Choosing operators to bound an ionization energy: 6 electrons in 5 orbitals of diaminocarbene

Diaminocarbene (CH₄N₂, SMILES N[C]N, with its heavy atoms numbered from the left). Bond lengths in Å: N1–C, C–N3 1.33; N3–H6 1.02. We keep 6 electrons in 5 atom-centred combinations of RHF/cc-pVDZ orbitals, and freeze the other 18. They are 1 = sp(N3→H6), 2 = s(H6), 3 = p(N1), 4 = p(C), 5 = p(N3).

Let a_p and b_p remove an up and a down electron from orbital p, and E_pq = a_p†a_q + b_p†b_q. Then H = Σ h_pq E_pq + ½ Σ (pq|rs) (E_pq E_rs − δ_qr E_ps) is defined by these rounded integrals, with h_pq = h_qp and (pq|rs) = (qp|rs) = (rs|pq). Any others are set to zero. That can drop small repulsion integrals, apart from their mean field, which we add to h. With that and the rounding, this H is only a model of the active space. Energies are in millihartree.
h11 = −2935, h22 = −2097, h33 = −1937, h44 = −1798, h55 = −2579, h12 = −442, h34 = −129, h35 = −16, h45 = −117
(11|11) = 948, (11|22) = 527, (11|33) = 229, (11|44) = 325, (11|55) = 691, (22|22) = 773, (22|33) = 206, (22|44) = 236, (22|55) = 401, (33|33) = 682, (33|44) = 342, (33|55) = 225, (44|44) = 637, (44|55) = 342, (55|55) = 682
(12|12) = 18, (15|15) = 69, (25|25) = 7, (34|34) = 6, (45|45) = 6
(11|12) = 2, (11|34) = −4, (11|35) = 9, (11|45) = −16, (22|12) = 32, (22|35) = 4, (22|45) = −2, (33|34) = −8, (33|35) = 7, (33|45) = −5, (44|12) = −6, (44|34) = −9, (44|35) = 2, (44|45) = −9, (55|12) = −11, (55|34) = −5, (55|35) = 7, (55|45) = −8
(13|15) = 2, (14|15) = −6, (15|25) = 6

Let E₁ be the lowest energy of this finite-basis H for 6 electrons with total spin 0 (sector 1), and E₂ that for 5 electrons with total spin 1/2 (sector 2), in the same orbitals. To bound E₂ − E₁ we need both energies from both sides. ⟨H⟩ is linear in the moments γ_pq = ⟨E_pq⟩ and Γ(pq|rs) = ⟨E_pq E_rs⟩ − δ_qr γ_ps, the spin-free one- and two-electron reduced density matrices (RDMs). As H is real, we can take the state to be real, with γ_pq = γ_qp and Γ(pq|rs) = Γ(rs|pq) = Γ(qp|sr). Minimizing ⟨H⟩ over all values of the moments that meet a chosen set of necessary conditions is a semidefinite program, and gives a lower bound (the variational 2-RDM method, or bootstrap).

Our operators are the excitations E_pq, the triplet excitations M_pq = √6 b_p†a_q, the singlet pairs S_pq = b_q a_p + b_p a_q, the triplet pairs T_pq = √6 a_q a_p, the hole pairs S† and T†, and c_p = √2 a_p and c†. The square roots only clear fractions. Averaging a state over all directions of its spin leaves γ and Γ unchanged, so we always do so, for trial states too. Then γ and Γ determine the averages of our operators' products. Normal ordering gives
⟨E_pq†E_rs⟩ = δ_pr γ_qs + Γ(qp|rs)
⟨M_pq†M_rs⟩ = 3δ_pr γ_qs − Γ(qp|rs) − 2Γ(qs|rp)
⟨S_pq†S_rs⟩ = Γ(pr|qs) + Γ(ps|qr)
⟨T_pq†T_rs⟩ = Γ(pr|qs) − Γ(ps|qr)
For holes, add 2δ_pq w_rs + 2δ_rs w_pq − δ_ps w_rq − δ_rq w_ps to each Γ(pq|rs), where w = δ − γ.

The N-representability conditions that we impose are:
- Sum rules, two for the number of electrons and one for the total spin: in sector 1, Σ γ_pp = 6, Σ_r Γ(pq|rr) = 5γ_pq and Σ_r Γ(pr|rq) = −γ_pq, and in sector 2, Σ γ_pp = 5, Σ_r Γ(pq|rr) = 4γ_pq and Σ Γ(pq|qp) = −4.
- Box bounds: 0 ≤ γ_pp ≤ 2, 0 ≤ Γ(pp|qq) ≤ 4, and any other γ is within ±1 and Γ within ±2.
- ⟨A†A⟩ ≥ 0 for each single operator A above.
- The square O†O has ⟨O†O⟩ ≥ 0 for every real combination O of the operators in a chosen basis, so that their moment matrix ⟨A†B⟩ is positive semidefinite. It has a block for each type of operator, and the constant 1 counts as type E. Complete blocks give the P (S, T), Q (S†, T†) and G (E, M) conditions.

This H is small enough to diagonalize, so we do that first. To make a trial state for each sector, we take the main kets of its exact lowest state, and optimize and round their amplitudes. Each trial state, which we don't normalize, gives an upper bound. In its kets, pq creates the singlet pair a_p†b_q† + a_q†b_p†, pp creates a_p†b_p†, and a lone p creates a_p†.
ψ₁ = 100|11 33 55⟩ + 95|12 33 55⟩ + 63|22 33 55⟩ + 52|11 33 45⟩ + 45|11 34 55⟩ + 45|12 33 45⟩ + 45|12 34 55⟩ + 31|22 34 55⟩ + 25|22 33 45⟩ − 20|11 35 44⟩ − 18|12 35 44⟩ + 14|11 33 44⟩ + 11|11 44 55⟩ + 11|12 33 44⟩ + 11|12 44 55⟩ − 11|22 35 44⟩ + 8|22 44 55⟩ + 5|22 33 44⟩ + 2|15 24 33⟩
Its energy is U₁ ≈ −9333.070, and its correlation energy, counted from the determinant of its most occupied natural orbitals, is 27. The orbitals hold 1.21, 0.79, 1.73, 0.55 and 1.72 electrons.

ψ₂ = 100|11 33 5⟩ + 79|12 33 5⟩ − 78|11 55 3⟩ − 71|12 55 3⟩ + 55|11 34 5⟩ − 50|11 45 3⟩ + 46|12 34 5⟩ − 45|22 55 3⟩ − 41|12 45 3⟩ + 40|22 33 5⟩ − 30|11 44 3⟩ + 28|11 33 4⟩ + 26|11 44 5⟩ + 24|22 34 5⟩ − 23|22 45 3⟩ − 21|12 44 3⟩ + 21|12 44 5⟩ + 19|12 33 4⟩ − 18|11 55 4⟩ − 17|12 55 4⟩ + 12|22 44 5⟩ − 11|22 55 4⟩ − 10|22 44 3⟩ + 9|22 33 4⟩ + 5|15 33 2⟩ + 4|15 34 2⟩
Its energy is U₂ ≈ −8972.579, and its correlation energy, counted from the determinant of its most occupied natural orbitals, is 50. The orbitals hold 1.31, 0.69, 1.25, 0.58 and 1.18 electrons, each rounded separately. We also solve each sector with complete blocks beforehand, and use those bounds and the exact energies to decide when to stop.

Each sector's gap is its U minus its lower bound, a gain is a rise of that bound, and the window on E₂ − E₁ is the sum of the two gaps. We use one basis for both sectors. We start with these operators in the basis:
Complete blocks: T†
The bounds are then −10395 and −10539.

At each step we look for single operators or groups of up to three that would rule out either sector's minimizer, and shortlist them by cheap estimates that use the trial states. We try each candidate by solving both sectors again, and keep the one that narrows the window most per operator. Those that we show or work through are picked afterwards: the winner, the best for each sector alone, and a sample that favours the better ones. We give each with the lowest eigenvalue that its block would have at each sector's minimizer. It can gain only where that is negative. Choices are made before rounding, and ties or very near ties are broken arbitrarily. Gains, losses and computed bounds follow from the rounded gaps, so a very small gain or loss shows as zero. Moments, matrix entries, weights and other diagnostics are each rounded from unrounded values, so they can disagree in the last digits, or show as zero when small. Numbers are computed in floating point unless they are called proved. Proved bounds are rounded outwards, and their differences come from the printed numbers. By the minimizer we mean the optimal moments, taken near their analytic centre if they aren't unique.

The dual solution is a certificate: it writes ⟨H⟩ as the bound plus nonnegative terms, such as weighted squares. A term's slack is its value in ψ, so the slacks add up to the gap and show where the bound, or ψ, falls short. In a tight certificate, an operator's square can therefore have a large weight only if the operator nearly annihilates ψ. A certificate's split into squares isn't unique, so squares that we quote in different places can come from different splits.

Step 1. The gaps are 1062 and 1566. We try 14 candidates, and show 7.
The minimizer in sector 2 has Γ(12|22) = −2 (0.29 in ψ₂; coefficient 64 in ⟨H⟩, counting every term with this moment), γ11 = 1, γ12 = 1, γ22 = 1, Γ(11|22) = 0, Γ(12|21) = 0 and Γ(22|22) = 0. For O = S12† + S22†,
⟨O†O⟩ = [2 − γ11 − γ22 + Γ(11|22) + Γ(12|21)] + [4 − 4γ22 + 2Γ(22|22)] + 2[2Γ(12|22) − 2γ12] = 0.00 + 0.00 − 12.00 = −12.00, against 0.1 in ψ₂.
add | eigenvalue in sector 1 | in sector 2 | gain in sector 1 | in sector 2
E12, E22, E55 | −2.3 | −3.0 | 160 | 251
M13, M14 | −5.9 | −8.9 | 9 | 20
M21, M22 | −6.1 | −6.0 | 122 | 120
S12, S22 | −3.9 | −4.0 | 119 | 120
S11†, S12†, S22† | −7.2 | −8.2 | 233 | 259
S11†, S55† | −4.0 | −4.0 | 138 | 138
S12†, S22† | −5.9 | −6.0 | 179 | 184
We keep S12† and S22†. The operator S22† + 1.4 S12† puts an electron into the bonding combination of s(H6) and sp(N3→H6), φ2 + 1.4φ1 (where φ_p is orbital p), which already holds 1.98 electrons. So its square averages to only 0.038 in ψ₂, against 1.6 for S22† alone. The new certificate in sector 2 has S22† in the square of S22† + 0.72 S12†, with weight 23.

Step 2. The gaps are 883 and 1382. We try 6 candidates.
Sector 1. Slack in each block or other part of the certificate, leaving out any that rounds to zero: box bounds 471, single operators 268, S† 46, T† 98.
Sector 1. Terms with most slack, taking at most one from each block: 69(2 + Γ(15|15)) has 138; the square of T24† − 0.68 T13† − 0.39 T25† + 0.32 T23† + … with weight 72 has 81.
Sector 2. The off-diagonal moments that lower the minimizer's energy most, relative to ψ₂, are Γ(15|15) = −2 (0.00 in ψ₂; coefficient 69 in ⟨H⟩), γ45 = 1 (0.57 in ψ₂; coefficient −234 in ⟨H⟩), γ34 = 1 (0.62 in ψ₂; coefficient −258 in ⟨H⟩) and γ12 = 1 (0.93 in ψ₂; coefficient −884 in ⟨H⟩).
The minimizer in sector 2 has Γ(11|12) = −2 (0.64 in ψ₂; coefficient 4 in ⟨H⟩) and Γ(15|15) = −2 (0.00 in ψ₂; coefficient 69 in ⟨H⟩). For A = S11†, B = S12† and C = S55†,
⟨A†A⟩ = 4 − 4γ11 + 2Γ(11|11) = 0
⟨A†B⟩ = −2γ12 + 2Γ(11|12) = −6, ⟨B†B⟩ = 2 − γ11 − γ22 + Γ(11|22) + Γ(12|21) = 0
⟨A†C⟩ = 2Γ(15|15) = −4, ⟨B†C⟩ = 2Γ(15|25) = −4, ⟨C†C⟩ = 4 − 4γ55 + 2Γ(55|55) = 0
So O = A + B + 0.9C has ⟨O†O⟩ = −26, against 0.3 in ψ₂.
add | eigenvalue 1 | eigenvalue 2 | gain 1 | gain 2
E15, E51 | −1.6 | −1.0 | 123 | 71
M15, M51 | −4.6 | −3.0 | 116 | 70
S11, S55 | −2.6 | −4.0 | 118 | 138
S11† | −7.1 | −7.2 | 54 | 75
S11†, S55† | −11 | −11 | 230 | 251
S55† | −5.6 | −5.7 | 38 | 38
We keep S11† and S55†. The new certificate in sector 2 has S11† in the square of S11† + 0.37 S55† + 0.1 S22† + 0.09 S12†, with weight 47, and its cross terms with S11† supply all of the coefficient 69 of Γ(15|15) in ⟨H⟩.

Step 3. The gaps are 653 and 1131. We try 9 candidates, and show 6.
Sector 1. Terms with most slack: the square of T24† − 0.69 T13† − 0.43 T25† + 0.31 T23† + … with weight 70 has 82; the square of S22† + 0.9 S11† + 0.33 S12† + 0.21 S55† with weight 38 has 74; the square of S44† with weight 30 has 61.
Sector 1. Off the diagonal, the energy is lowered most by γ34 = 0.95 (0.62 in ψ₁; coefficient −258 in ⟨H⟩), Γ(11|45) = 2 (0.77 in ψ₁; coefficient −32 in ⟨H⟩) and Γ(34|44) = 2 (0.15 in ψ₁; coefficient −18 in ⟨H⟩).
The minimizer in sector 2 has Γ(13|15) = −2 (0.00 in ψ₂; coefficient 4 in ⟨H⟩) and Γ(14|15) = 2 (0.00 in ψ₂; coefficient −12 in ⟨H⟩). For A = M13, B = M14 and C = M51,
⟨A†A⟩ = 3γ33 − 2Γ(11|33) − Γ(13|31) = 0
⟨A†B⟩ = 3γ34 − 2Γ(11|34) − Γ(13|41) = 7.74, ⟨B†B⟩ = 3γ44 − 2Γ(11|44) − Γ(14|41) = 0
⟨A†C⟩ = −3Γ(13|15) = 6, ⟨B†C⟩ = −3Γ(14|15) = −6, ⟨C†C⟩ = 3γ11 − 2Γ(11|55) − Γ(15|51) = 2.98
So O = A − B − 0.8C has ⟨O†O⟩ = −33, against 1.7 in ψ₂.
add | eigenvalue 1 | eigenvalue 2 | gain 1 | gain 2
E11, E33 | −0.43 | −1.0 | 62 | 127
M13, M14, M51 | −12 | −12 | 42 | 51
S11, S12 | −1.9 | −2.0 | 205 | 128
S12, S22 | −1.9 | −2.0 | 173 | 114
S44† | −4.0 | −4.0 | 12 | 12
S45† | −4.0 | −3.9 | 24 | 26
We keep S11 and S12. The operator S11 − 1.2 S12 takes an electron from the antibonding combination of sp(N3→H6) and s(H6), φ1 − 1.2φ2, which holds only 0.017 electrons. So its square averages to only 0.023 in ψ₁, against 1.3 for S11 alone. The new certificate in sector 1 has S11 in the square of S11 − 0.99 S12, with weight 78.

Step 4. The gaps are 448 and 1003. We try 14 candidates, and show 8.
The minimizer in sector 2 has Γ(33|55) = 1.97 (1.40 in ψ₂), Γ(33|33) = 0 (0.56 in ψ₂), Γ(55|55) = 0 (0.43 in ψ₂), γ33 = 1 and γ55 = 0.98. For O = E33 − E55,
⟨O†O⟩ = [γ33 + Γ(33|33)] + [γ55 + Γ(55|55)] − 2Γ(33|55) = 1.00 + 0.98 − 3.94 = −1.96, against 0.62 in ψ₂.
add | eigenvalue 1 | eigenvalue 2 | gain 1 | gain 2
E33, E55 | 0.028 | −1.0 | 0 | 49
M13, M14, M51 | −11 | −10 | 35 | 38
M14, M51 | −5.0 | −4.7 | 20 | 21
S22 | −1.0 | −0.89 | 91 | 37
S35 | −2.7 | −3.2 | 6 | 6
S35† | −3.6 | −3.9 | 7 | 7
S45† | −3.4 | −3.2 | 21 | 19
T15, T25 | 0.0019 | −2.1 | 0 | 189
We keep S22, which takes a singlet pair from s(H6). The operator S22 − 0.8 S12 takes an electron from the antibonding combination of s(H6) and sp(N3→H6), φ2 − 0.8φ1, which holds only 0.017 electrons. So its square averages to only 0.029 in ψ₁, against 0.47 for S22 alone. The new certificate in sector 1 has S22 in the square of S12 − 0.98 S22 − 0.46 S11, with weight 75.

Step 5. The gaps are 357 and 966. We try 14 candidates, and show 8.
Sector 2. Slack by part: box bounds 492, single operators 241, S 8, S† 23, T† 202.
Sector 2. Terms with most slack: the square of T15† − 0.13 T25† + 0.09 T23† + 0.04 T14† + … with weight 86 has 104; 261(1 − γ34) has 100; 208(1 − γ45) has 89.
Sector 2. Off the diagonal, the energy is lowered most by γ45 = 1 (0.57 in ψ₂; coefficient −234 in ⟨H⟩), γ34 = 1 (0.62 in ψ₂; coefficient −258 in ⟨H⟩) and γ12 = 1 (0.93 in ψ₂; coefficient −884 in ⟨H⟩).
The minimizer in sector 2 has Γ(15|52) = −1.69 (−0.54 in ψ₂; coefficient 12 in ⟨H⟩), Γ(11|55) = 0.39 (1.52 in ψ₂), Γ(12|55) = 1.34, Γ(15|51) = −0.20, Γ(22|55) = 0.46 and Γ(25|52) = −0.46. For O = T15 − 0.9 T25,
⟨O†O⟩ = [Γ(11|55) − Γ(15|51)] + 0.81[Γ(22|55) − Γ(25|52)] − 1.8[Γ(12|55) − Γ(15|52)] = 0.59 + 0.75 − 5.45 = −4.11, against 0.33 in ψ₂.
add | eigenvalue 1 | eigenvalue 2 | gain 1 | gain 2
E14, E51 | −1.6 | −0.77 | 19 | 9
E33, E55 | 0.12 | −1.0 | 0 | 60
M14, M51 | −4.7 | −4.7 | 18 | 21
M41, M51 | −2.8 | −1.4 | 26 | 12
S55 | −0.020 | −0.21 | 0 | 1
S44† | −3.9 | −4.0 | 11 | 12
S45† | −3.3 | −3.9 | 19 | 23
T15, T25 | 0.0039 | −2.3 | 0 | 231
We keep T15 and T25. The operator T15 − 1.4 T25 takes an electron from the antibonding combination of sp(N3→H6) and s(H6), φ1 − 1.4φ2, which holds only 0.016 electrons. So its square averages to only 0.086 in ψ₂, against 2.3 for T15 alone. The new certificate in sector 2 has T15 in the square of T15 − 0.9 T25, with weight 75.

Step 6. The gaps are 357 and 735. We try 18 candidates, and show 7.
The minimizer in sector 2 has Γ(14|15) = 2 (0.00 in ψ₂; coefficient −12 in ⟨H⟩), γ11 = 1.15, γ44 = 0.85, γ55 = 1.07, Γ(11|11) = 0.45, Γ(44|55) = 0.54 and Γ(45|54) = 0.49. For O = S11† − 0.9 S45†,
⟨O†O⟩ = [4 − 4γ11 + 2Γ(11|11)] + 0.81[2 − γ44 − γ55 + Γ(44|55) + Γ(45|54)] − 3.6Γ(14|15) = 0.30 + 0.90 − 7.20 = −6.00, against 1.1 in ψ₂.
add | eigenvalue 1 | eigenvalue 2 | gain 1 | gain 2
E14, E51 | −1.6 | −1.1 | 19 | 14
E33, E55 | 0.12 | −0.93 | 0 | 19
S55 | −0.020 | −0.045 | 0 | 1
S45† | −3.3 | −3.4 | 19 | 21
T14 | 0.0024 | −1.2 | 0 | 21
T23 | 0.0028 | −0.47 | 0 | 10
T24 | 0.0029 | −0.19 | 0 | 7
We keep S45†, which puts a singlet pair into p(C) and p(N3). The new certificate in sector 2 has S45† in the square of S11† − 0.53 S45† + 0.16 S55†, with weight 5.6, and its cross terms with S45† supply all of the coefficient −12 of Γ(14|15) in ⟨H⟩.

Step 7. The gaps are 338 and 714. We try 18 candidates, and show 9.
Sector 2. Terms with most slack: 249(1 − γ34) has 96; 214(1 − γ45) has 91.
Sector 2. Off the diagonal, the energy is lowered most by γ45 = 1 (0.57 in ψ₂; coefficient −234 in ⟨H⟩), γ34 = 1 (0.62 in ψ₂; coefficient −258 in ⟨H⟩) and Γ(11|35) = −2 (0.27 in ψ₂; coefficient 18 in ⟨H⟩).
The minimizer in sector 1 has Γ(24|52) = −2 (−0.24 in ψ₁; coefficient 0 in ⟨H⟩) and Γ(23|42) = −2 (−0.25 in ψ₁; coefficient 0 in ⟨H⟩). For A = M22, B = M54 and C = M34,
⟨A†A⟩ = 3γ22 − 3Γ(22|22) = 1.80
⟨A†B⟩ = −Γ(22|45) − 2Γ(24|52) = 5.07, ⟨B†B⟩ = 3γ44 − 2Γ(44|55) − Γ(45|54) = 0
⟨A†C⟩ = −Γ(22|34) − 2Γ(23|42) = 5.21, ⟨B†C⟩ = −Γ(34|45) − 2Γ(35|44) = −3.32, ⟨C†C⟩ = 3γ44 − 2Γ(33|44) − Γ(34|43) = 0.87
So O = A − B − 0.9C has ⟨O†O⟩ = −23, against 2.2 in ψ₁.
add | eigenvalue 1 | eigenvalue 2 | gain 1 | gain 2
M22, M34, M35 | −8.6 | −8.0 | 34 | 29
M22, M34, M54 | −8.2 | −7.9 | 48 | 46
M23, M24, M25 | −10 | −12 | 55 | 73
M24, M25 | −4.7 | −6.7 | 23 | 35
M41, M51 | −2.8 | −2.2 | 32 | 20
S35 | −2.8 | −3.2 | 5 | 6
S44† | −4.4 | −4.1 | 19 | 15
T13 | 0.0026 | −0.49 | 0 | 8
T24 | 0.0031 | −0.20 | 0 | 7
We keep M23, M24 and M25. To see why M24 and M23 go together, note that M24|11 34 5⟩ = M23|11 33 5⟩. These kets have amplitudes 55 and 100 in ψ₂, so they cancel in M24 − 0.55 M23. Its square averages to 0.54 in ψ₂, against 1.2 for M24 alone. The new certificate in sector 2 has M23 in the square of M24 − 0.37 M25 − 0.37 M23, with weight 7.1.

Step 8. The gaps are 282.9 and 641. We try 25 candidates, and show 8.
The minimizer in sector 1 has Γ(45|45) = −2 (0.12 in ψ₁; coefficient 6 in ⟨H⟩), γ44 = 0.98, γ55 = 1.34, Γ(44|44) = 0 and Γ(55|55) = 0.69. For O = S44† + S55†,
⟨O†O⟩ = [4 − 4γ44 + 2Γ(44|44)] + [4 − 4γ55 + 2Γ(55|55)] + 4Γ(45|45) = 0.08 + 0.02 − 8.00 = −7.90, against 2.5 in ψ₁.
add | eigenvalue 1 | eigenvalue 2 | gain 1 | gain 2
E43, E44, E53 | −2.6 | −4.0 | 28.1 | 35
M13, M14, M51 | −7.7 | −9.2 | 31.8 | 36
M14 | −3.7 | −5.6 | 8.8 | 9
S33, S34, S44 | −6.8 | −6.2 | 35.4 | 26
S55 | −0.026 | −0.054 | 0.9 | 1
S44† | −4.2 | −4.6 | 18.4 | 20
T14 | 0.0029 | −1.2 | 0.0 | 18
T24 | 0.0037 | −0.20 | 0.0 | 4
We keep S44†, which puts a singlet pair into p(C). The new certificate in sector 2 has S44† in the square of S44† + 0.81 S45† + 0.29 S55†, with weight 5.2, and its cross terms with S44† supply all of the coefficient 6 of Γ(45|45) in ⟨H⟩.

Step 9. The gaps are 264.5 and 621. We try 25 candidates, and show 8.
Sector 1. Terms with most slack: 34(2 + Γ(34|53)) has 44; the square of T24† + 0.75 T25† − 0.59 T13† − 0.49 T15† + … with weight 48 has 28.
Sector 1. Off the diagonal, the energy is lowered most by γ45 = 0.81 (0.62 in ψ₁; coefficient −234 in ⟨H⟩), Γ(11|45) = 1.88 (0.77 in ψ₁; coefficient −32 in ⟨H⟩) and Γ(34|44) = 2 (0.15 in ψ₁; coefficient −18 in ⟨H⟩).
The minimizer in sector 1 has Γ(14|25) = −0.63 (0.00 in ψ₁; coefficient 0 in ⟨H⟩) and Γ(22|44) = 0.93 (0.42 in ψ₁). For A = M24, B = M51 and C = M25,
⟨A†A⟩ = 3γ44 − 2Γ(22|44) − Γ(24|42) = 0.94
⟨A†B⟩ = −2Γ(14|25) − Γ(15|24) = 1.88, ⟨B†B⟩ = 3γ11 − 2Γ(11|55) − Γ(15|51) = 1.51
⟨A†C⟩ = 3γ45 − 2Γ(22|45) − Γ(24|52) = 1.67, ⟨B†C⟩ = −3Γ(15|25) = −0.28, ⟨C†C⟩ = 3γ55 − 2Γ(22|55) − Γ(25|52) = 2.94
So O = A − 0.7B − 0.5C has ⟨O†O⟩ = −2.1, against 0.88 in ψ₁.
add | eigenvalue 1 | eigenvalue 2 | gain 1 | gain 2
E33, E55 | 0.12 | −0.94 | 0.0 | 40
E43, E53 | −1.0 | −1.7 | 33.6 | 54
M13 | −0.34 | −1.3 | 0.0 | 5
M34, M35 | −3.2 | −5.2 | 39.1 | 59
M51 | −1.2 | −0.66 | 4.8 | 3
S44 | −1.1 | −1.1 | 3.8 | 3
S34† | −4.2 | −4.3 | 25.2 | 19
S35† | −4.5 | −4.6 | 13.1 | 11
We keep M34 and M35. The new certificate in sector 2 has M35 in the square of M35 − 0.49 M34, with weight 12, and its cross terms with M35 supply −36 of the coefficient −234 of γ45 in ⟨H⟩.

With 16 operators added, the gaps are 225.4 and 562. We stop here to keep the program small. Complete blocks would leave 1.227 and 4.44.

The sum-of-squares certificate for the conditions that we chose, rounded to rational numbers and verified in exact arithmetic, proves E₁ ≥ −9558.5. These are some of its main squares:
weight | operator | slack
163 | T23† + 0.44 T13† + 0.29 T24† + … | 2
101 | T14† + 0.73 T24† − 0.16 T25† | 5
97 | S22† + 0.93 S12† + 0.05 S55† + … | 3
84 | S12 − 0.74 S22 − 0.62 S11 | 2
The operator T23† + 1.2 T13† puts an electron into the bonding combination of s(H6) and sp(N3→H6), φ2 + 1.2φ1, which already holds 1.98 electrons. So its square averages to only 0.016 in ψ₁, against 0.47 for T23† alone.

The sum-of-squares certificate for the conditions that we chose, rounded to rational numbers and verified in exact arithmetic, proves E₂ ≥ −9535. These are some of its main squares:
weight | operator | slack
120 | T15† + 0.54 T25† + 0.06 T14† + … | 7
78 | T15 − 0.9 T25 | 26
66 | S22† + 0.94 S12† + … | 6
63 | S11 − 0.94 S12 | 6
Note that T15†|12 45 3⟩ = −T25†|11 45 3⟩. These kets have amplitudes −41 and −50 in ψ₂, so they cancel in T15† + 0.82 T25†. Its square averages to 0.046 in ψ₂, against 0.84 for T15† alone.

With the trial states, we have proved −9559 ≤ E₁ ≤ −9333 and −9535 ≤ E₂ ≤ −8972, and so −202 ≤ E₂ − E₁ ≤ 587. That doesn't decide which is lower. This holds for this rounded H, and is not a bound for the real molecule. Our earlier diagonalization gave E₂ − E₁ ≈ 360.